Delsarte–Yudin and Cohn–Woo three-point bounds for 15 particles on the sphere S² with the Yukawa repulsion exp(−2.5r)/r

N = 15 classical particles lie on the unit sphere in ℝ³, and r is the chord between two. The energy E sums exp(−2.5r)/r over all 105 pairs, and E₀ is its minimum.

Bounds are rounded outwards (lower ones down, upper ones up). The percentages that pairs and triples leave or close come from the printed bounds, and shares of the slack are rounded so that they add up.

Write exp(−2.5r)/r as f(t), with t = x·y = 1 − r²/2. The zonal polynomials of S² are P₁ = t, P₂ = (3t² − 1)/2, P₃ = (5t³ − 3t)/2, P₄ = (35t⁴ − 30t² + 3)/8, P₅ = (63t⁵ − 70t³ + 15t)/8, P₆ = (231t⁶ − 315t⁴ + 105t² − 5)/16, … By the addition theorem, each structure factor S_k = 1 + (2/15) Σ_pairs P_k(t) is a sum of squares. For h = Σ c_k P_k,
E = 112.5 c₀ − 7.5 h(1) + Σ_pairs (f − h) + 7.5 Σ_(k≥1) c_k S_k,
so E₀ ≥ 112.5 c₀ − 7.5 h(1) if h ≤ f and c₁, c₂, … ≥ 0.

Where should h touch f? The uniform moments are ⟨t^j⟩ = 0, 1/3, 0, 1/5, 0, 1/7, … If S₁ to S_m vanished, a particle's 14 partners would have Σ t^j = 15⟨t^j⟩ − 1 = −1, 4, −1, 2, −1, 8/7, … up to j = m. Rule m, the Gauss or Radau quadrature for these sums, puts w partners at each root t of a polynomial. As f's derivatives are nonnegative, its Hermite interpolant there is an h ≤ f. Each has c_k ≥ 0, and proves E₀ ≥ 7.5 Σ w f. The last column is the rule's own 1 + Σ w P_(m+1)(t), which no real configuration can make negative. All entries are calculated from the unrounded t and w.
m | polynomial | t (w) | f(t) | lower bound | S_(m+1)
1 | 14t + 1 | −1/14 (14) | 0.01759 | 1.84 | −5.9
2 | (t + 1)(13t − 3) | −1 (3.44), 3/13 (10.56) | 0.003369, 0.03629 | 2.96 | −5.8
3 | 11t² + 2t − 3 | −0.621 (6.74), 0.439 (7.26) | 0.006161, 0.06686 | 3.950 | −3.2
4 | (t + 1)(15t² − 2t − 3) | −1 (1.43), −0.385 (6.74), 0.519 (5.83) | 0.003369, 0.009361, 0.08775 | 4.347 | −2.1
5 | 10t³ + 5t² − 4t − 1 | −0.836 (3.1), −0.217 (5.76), 0.552 (5.14) | 0.004339, 0.01298, 0.09920 | 4.4844 | 0.83
At m = 6, the rule has a root outside (−1, 1). Rule 5 has S₇ = 5.4, S₈ = 0.34, S₉ = −1.3, S₁₀ = 1.2, S₁₁ = 0.32. Imposing S_k ≥ 0 up to k = 20 gives 4.4975.

For an explicit h of degree 5, round the nodes to −0.85, −0.85, −0.2, −0.2, 0.55, 0.55 (doubled where h is tangent). Calculated unrounded and shown to 7 decimals, f's divided differences are
order 0: 0.0042408, 0.0042408, 0.0134239, 0.0134239, 0.0983692, 0.0983692
order 1: 0.0066578, 0.0141279, 0.027256, 0.1132603, 0.3685245
order 2: 0.0114925, 0.0201971, 0.1146724, 0.3403523
order 3: 0.0133917, 0.0674823, 0.3009066
order 4: 0.0386361, 0.1667316
order 5: 0.0914967
h = 0.0042408 + 0.0066578(t + 0.85) + 0.0114925(t + 0.85)² + 0.0133917(t + 0.85)²(t + 0.2) + 0.0386361(t + 0.85)²(t + 0.2)² + 0.0914967(t + 0.85)²(t + 0.2)²(t − 0.55)
= 0.0198006 + 0.0388957t + 0.0527425t² + 0.1208329t³ + 0.1804561t⁴ + 0.0914967t⁵
= 0.0734726 + 0.1506084 P₁ + 0.1382795 P₂ + 0.0889984 P₃ + 0.0412471 P₄ + 0.0116186 P₅.
Here f − h = (t + 0.85)²(t + 0.2)²(t − 0.55)² f⁽⁶⁾(ξ)/720 ≥ 0, h(1) = 0.5042246 and E₀ ≥ 4.483.

Could real particles follow rule 5? Call its shells A, B, C. The polynomials ℓ_a = Σ ℓ_ak P_k that are 1 on shell a and 0 on the others are 0.2488 − 0.3907 P₁ + 0.7764 P₂, 0.2691 − 0.5953 P₁ − 1.4011 P₂, 0.4821 + 0.986 P₁ + 0.6247 P₂. Sums of their products would be uniform averages, so a pair in shell c, at t, would carry 15 Σ ℓ_ak ℓ_bk P_k(t)/n_k − ℓ_a(1)δ_bc − ℓ_b(1)δ_ac triangles with the other sides a and b, where n_k = 1, 3, 5 counts harmonics. The table uses the unrounded t and ℓ, and takes each triangle on one of its sides.
ab on c | Gram determinant | count
AA on A | −2.261 | 0.011
AB on A | −0.746 | −0.025
AC on A | 0.07 | 2.112
BB on A | 0.129 | 2.828
BC on A | 0.15 | 2.962
CC on A | −0.818 | 0.065
BB on B | 0.839 | 1.627
BC on B | 0.653 | 1.617
CC on B | 0.211 | 1.929
CC on C | 0.422 | 1.935
The count is negative for AB on A. The count is positive, although a negative determinant forbids the triangle, for AA on A and CC on A.

For three distinct particles x, y, z let u = x·y, v = x·z, p = y·z − uv and q = (1 − u²)(1 − v²). The zonal polynomials of the azimuths about x become Q₀ = 1, Q₁ = p, Q₂ = 2p² − q, Q₃ = 4p³ − 3pq, Q₄ = 8p⁴ − 8p²q + q², Q₅ = 16p⁵ − 20p³q + 5pq², … Averaged over triples, M_k[i, j] = 13⟨u^i v^j Q_k⟩ + ⟨u^(i+j) (1 − u²)^k⟩ is positive semidefinite, by the same addition theorem, and the Gram determinant requires q ≥ p². A semidefinite program adds this up to total degree D, and interval arithmetic verifies its bound.
D | moments | nearest shells t (w) with w > 0.06, uncertified | lower bound | seconds
10 | 66 | …, −0.54 (0.6), −0.32 (2.9), −0.11 (2.2), −0.04 (0.7), 0.56 (5) | no gain | 0.8
12 | 101 | …, −0.36 (2.7), −0.13 (3.2), 0.2 (0.2), 0.53 (2.4), 0.58 (2.6) | 4.5073 | 0.8
14 | 146 | …, −0.37 (2.6), −0.14 (3.3), 0.36 (0.5), 0.55 (4.1), 0.63 (0.6) | 4.5179 | 2.9
16 | 203 | …, −0.21 (3.7), −0.001 (0.8), 0.41 (1), 0.57 (3.9), 0.65 (0.3) | 4.5317 | 11

The best of 1000 numerical descents has, numerically, the point group D3, 3 kinds of site (6 + 6 + 3) and the Delaunay coordinations 5 (×12), 6 (×3), with t from −0.908 to 0.649. Its verified energy gives 4.5317 ≤ E₀ ≤ 4.5498. Pairs alone leave 1.1% of the upper bound. Triples close 0% of that at D = 10, 18.7% at D = 12, 39.0% at D = 14 and 65.4% at D = 16, leaving 0.40%.

At D = 16 the gain over pairs (uncertified) falls to 8% without M₁, 32% without M₂, 26% without M₃, 57% without M₄ and 68% without M₅. It stays above 95% without any one of q ≥ p² and M₀. These tests don't cover the other constraints. S₁ to S₉ are 0.00012, 0.0031, 0.00061, 0.0071, 0.0031, 1.5, 4.0, 0.42, 0.20 in the relaxed optimum and 0, 0.0030, 0.0065, 0.029, 0.00029, 1.5, 3.9, 0.41, 0.12 in the trial. On the trial, the certificate's slack comes from penalized triangles (38%), M₁ (20%), M₂ (11%), M₃ (10%), M₅ (9%), M₀ (6%) and smaller terms (6%). No pair's slack can exceed the gap, so interval bounds on it show that a ground state has every r ≥ 0.51.